Weighted clusters for the spin-1/2 Heisenberg model on the J₁–J₂ kagome lattice, J = (1, 0.6)

Spins 1/2 sit on the infinite J₁–J₂ kagome lattice. Its 2D cell has three sites (A1 to A3), and A2(1,−1) is A2 shifted by (1,−1) cells. Each cell's twelve bonds form two symmetry classes:
class 1, J₁ = 1: A1–A2, A1–A2(1,−1), A1–A3, A1–A3(0,−1), A2–A3, A2–A3(−1,0) (first neighbours, making a connected net)
class 2, J₂ = 0.6: A1–A2(1,0), A1–A2(0,−1), A1–A3(−1,0), A1–A3(1,−1), A2–A3(0,−1), A2–A3(−1,1) (second neighbours, making separate nets)
H = Σ J Sᵢ·Sⱼ counts each bond once, with ħ = 1. Bound the ground-state energy per site, e.

Bounds are rounded outwards (lower ones down, upper ones up), and a tiny safety margin can shift even round values. Unless stated otherwise, gaps and percentages come from the printed numbers.

Let c₁, c₂ be the means of ⟨S·S⟩ over each class. Then e = 2c₁ + 1.2 c₂. Adding angular momenta shows 3c₂ ≥ −3/4 on a triangle (A1, A2(1,0), A3(1,−1)) and 2c₁ + c₂ ≥ −3/4 on a triangle (A1, A3, A2(1,0)). Multiplying by 1/15 and 1 and summing gives e ≥ −0.8000.

Any state bounds e from above. These repeat a unit along the given cell vectors, perhaps with commuting or disjoint gates on top, so that interval arithmetic can evaluate them on the infinite lattice.
optimized unit | repeated by | e ≤
three unentangled spins | (1,0) (0,1) | −0.4 + 10⁻⁶
three spins with 12 commuting gates exp(−iθSᶻSᶻ), one a bond, in local axes | (1,0) (0,1) | −0.5087
one 15-site cluster | (2,−3) (1,1) | −0.4935
one 15-site cluster joined by three 4-site gates | (2,−3) (1,1) | −0.5202

For Anderson's cluster bound, spread one cell's total couplings, 6 for c₁ and 3.6 for c₂, over the matching terms in a cluster, to make an operator W. Averaged over its symmetry copies, ⟨W⟩ = 3e in the ground state, so e ≥ λ/3 for its lowest eigenvalue λ. The weights can be tuned, and other terms added with weights that cancel over equivalent places, since neither changes that average. These are six of 50 clusters tried with tuned weights, each the best trade-off of bound and simplicity in its size range, except V, picked as a weaker contrast:
I, a class-1 triangle with two of its twelve neighbours: A1, A2, A3, A1(0,1), A3(0,−1)
II, a triangle with five of its 13 neighbours: A1, A3, A2(1,0), A3(1,−1), A1(1,0), A2(1,−1), A2, A1(0,1)
III, A1 with its eight neighbours and two further sites: A1, A2, A3, A3(0,−1), A2(1,−1), A1(1,0), A1(−1,0), A2(1,0), A2(0,−1), A3(−1,0), A3(1,−1)
IV, a class-1 triangle with ten of its twelve neighbours: A1, A2, A3, A1(0,1), A3(0,−1), A2(1,0), A2(1,−1), A1(1,0), A3(1,−1), A3(−1,0), A1(−1,1), A2(0,1), A2(0,−1)
V, A1 with its eight neighbours and four further sites: A1, A2, A3, A3(0,−1), A2(1,−1), A2(1,0), A2(0,−1), A3(−1,0), A3(1,−1), A1(0,1), A1(0,−1), A1(1,−1), A1(−1,1)
VI, A1 with its eight neighbours and six further sites: A1, A2, A3, A3(0,−1), A2(1,−1), A1(1,0), A1(−1,0), A2(1,0), A2(0,−1), A3(−1,0), A3(1,−1), A1(0,1), A1(0,−1), A1(1,−1), A1(−1,1)

The table has certified lower bounds on e, with the number of free weights in brackets. The gap is from a row's best bound to the best trial state's energy, relative to that energy's magnitude, 0.5202.
cluster | sites | bonds by class | equal weights | tuned weights | added pair terms | added four-site terms | gap | seconds
I | 5 | 5+2 | −0.9606 | −0.8001 (2) | none free | none free | 54% | <0.1
II | 8 | 10+7 | −0.7687 | −0.6681 (8) | −0.6584 (11) | −0.6483 (61) | 25% | 0.4
III | 11 | 14+12 | −0.6984 | −0.6194 (6) | −0.6133 (9) | −0.6070 (56) | 17% | 5
IV | 13 | 17+14 | −0.7098 | −0.6083 (15) | −0.5932 (33) | not run | 14% | 7
V | 13 | 18+12 | −0.7008 | −0.6151 (7) | −0.6051 (14) | not run | 16% | 2
VI | 15 | 22+16 | −0.6798 | −0.5999 (9) | −0.5924 (21) | not run | 14% | 15
On VI, tuned weights close 50% of the gap from −0.6798 and added pair terms 4.7%.

Number the sites of VI from 1 to 15. Each row's terms share its weight evenly.
for | terms | equal weight | mean in a ground state of that W | tuned weight
c₁ | 1–2, 1–3, 1–4, 1–5 | 12/11 | −0.213 | 2.4
c₁ | 2–3, 4–5 | 6/11 | −0.103 | 0.99
c₁ | 2–10, 3–8, 4–9, 5–11 | 12/11 | −0.030 | 1.07
c₁ | 2–15, 3–12, 4–13, 5–14 | 12/11 | −0.130 | 1.02
c₁ | 6–8, 6–11, 7–9, 7–10 | 12/11 | −0.301 | 0.25
c₁ | 8–12, 9–13, 10–15, 11–14 | 12/11 | −0.471 | 0.27
c₂ | 1–8, 1–9, 1–10, 1–11 | 0.9 | −0.205 | 1.17
c₂ | 2–4, 3–5 | 0.45 | −0.117 | 0.75
c₂ | 2–7, 3–6, 4–7, 5–6 | 0.9 | −0.223 | 0.8
c₂ | 2–12, 3–15, 4–14, 5–13 | 0.9 | −0.320 | 0.78
c₂ | 8–11, 9–10 | 0.45 | −0.016 | 0.1
Equal weights let c₁ be −0.471 on 8–12 but −0.030 on the equivalent 2–10. Tuning gives these two terms the weights 0.068 and 0.27, and both means become −0.195 in a mixture of the tuned W's lowest states. For total Sᶻ = 1/2, 3/2, 5/2, 7/2, 9/2, W's lowest levels are −1.7999, −1.7999, −1.7103, −1.5425, −1.2958, and no other sector goes below the least of them. With these rounded weights, interval Cholesky factorization proves W ≥ −1.7999, so e ≥ −0.6000. The table's −0.5999 comes from a separate certificate, with the weights tuned to seven decimals.

That optimum still tells apart operators that the lattice makes equivalent. Added terms equalize the sets (a), (b) and (c) in turn, each the best of up to four tried, using eight of the twelve further free weights.
set | added terms | mean just before its turn | weight
(a) | S·S on 1–12, 1–13, 1–14, 1–15 | 0.204 | −0.315
(a) | S·S on 2–5, 3–4 | 0.192 | −0.098
(a) | S·S on 2–8, 3–10, 4–11, 5–9 | 0.213 | 0.155
(a) | S·S on 6–12, 6–14, 7–13, 7–15 | 0.235 | 0.258
(b) | S·S on 2–6, 3–7, 4–6, 5–7 | −0.086 | 0.147
(b) | S·S on 2–11, 3–9, 4–8, 5–10 | −0.088 | 0.153
(b) | S·S on 2–13, 3–14, 4–15, 5–12 | −0.092 | 0.008
(b) | S·S on 8–14, 9–15, 10–13, 11–12 | −0.149 | −0.181
(b) | S·S on 8–15, 9–14, 10–12, 11–13 | −0.109 | −0.127
(c) | S·S on 2–14, 3–13, 4–12, 5–15 | −0.103 | 0.105
(c) | S·S on 8–10, 9–11 | −0.130 | −0.105
The eleven earlier weights are now 2.457, 1.08, 1.069, 1.115, 0.094, 0.185, 1.182, 0.821, 0.836, 0.77, −0.009. With this rounding, W ≥ −1.7777, so e ≥ −0.5926, a gain of 0.0074. With unrounded weights, the three steps bring 65%, 29% and 6% of the gain. The table's −0.5924 comes from a separate certificate, with all 21 free weights tuned to seven decimals.

The best lower bound is the table's entry for VI with added pair terms, whose certificate isn't printed. So −0.5924 ≤ e ≤ −0.5202, which is 0.1202 to 0.1924 below the unentangled state's −0.4. Diagonalizing 18 sites with periods (2,−2) (1,2) gives an uncertified −0.5806.
uncertified mean | optimum of cluster VI | best trial state | difference × coefficient in e
c₁ | −0.1918 | −0.1850 | 0.0136
c₂ | −0.1740 | −0.1252 | 0.0586
The last column adds up to 0.0722, which is cluster VI's gap.

Retuning cluster IV, without added terms, at other values of J₂ gives these bounds, beside its uncertified means:
J₂ | e ≥ | c₁ | c₂
0 | −0.4720 | −0.24 | 0.07
0.2 | −0.4922 | −0.22 | −0.11
0.4 | −0.5436 | −0.21 | −0.15
0.8 | −0.6811 | −0.19 | −0.19
1 | −0.7583 | −0.18 | −0.20
1.4 | −0.9207 | −0.17 | −0.21
Used as a trial state at another J₂, the original ground state has energy e + (2c₂)(J₂ − 0.6), which can't be below that row's bound. Since e ≤ −0.5202, J₂ = 1.4 gives c₂ ≥ (−0.9207 + 0.5202)/1.6 ≥ −0.251 and J₂ = 0 gives c₂ ≤ (−0.4720 + 0.5202)/(−1.2) ≤ −0.040.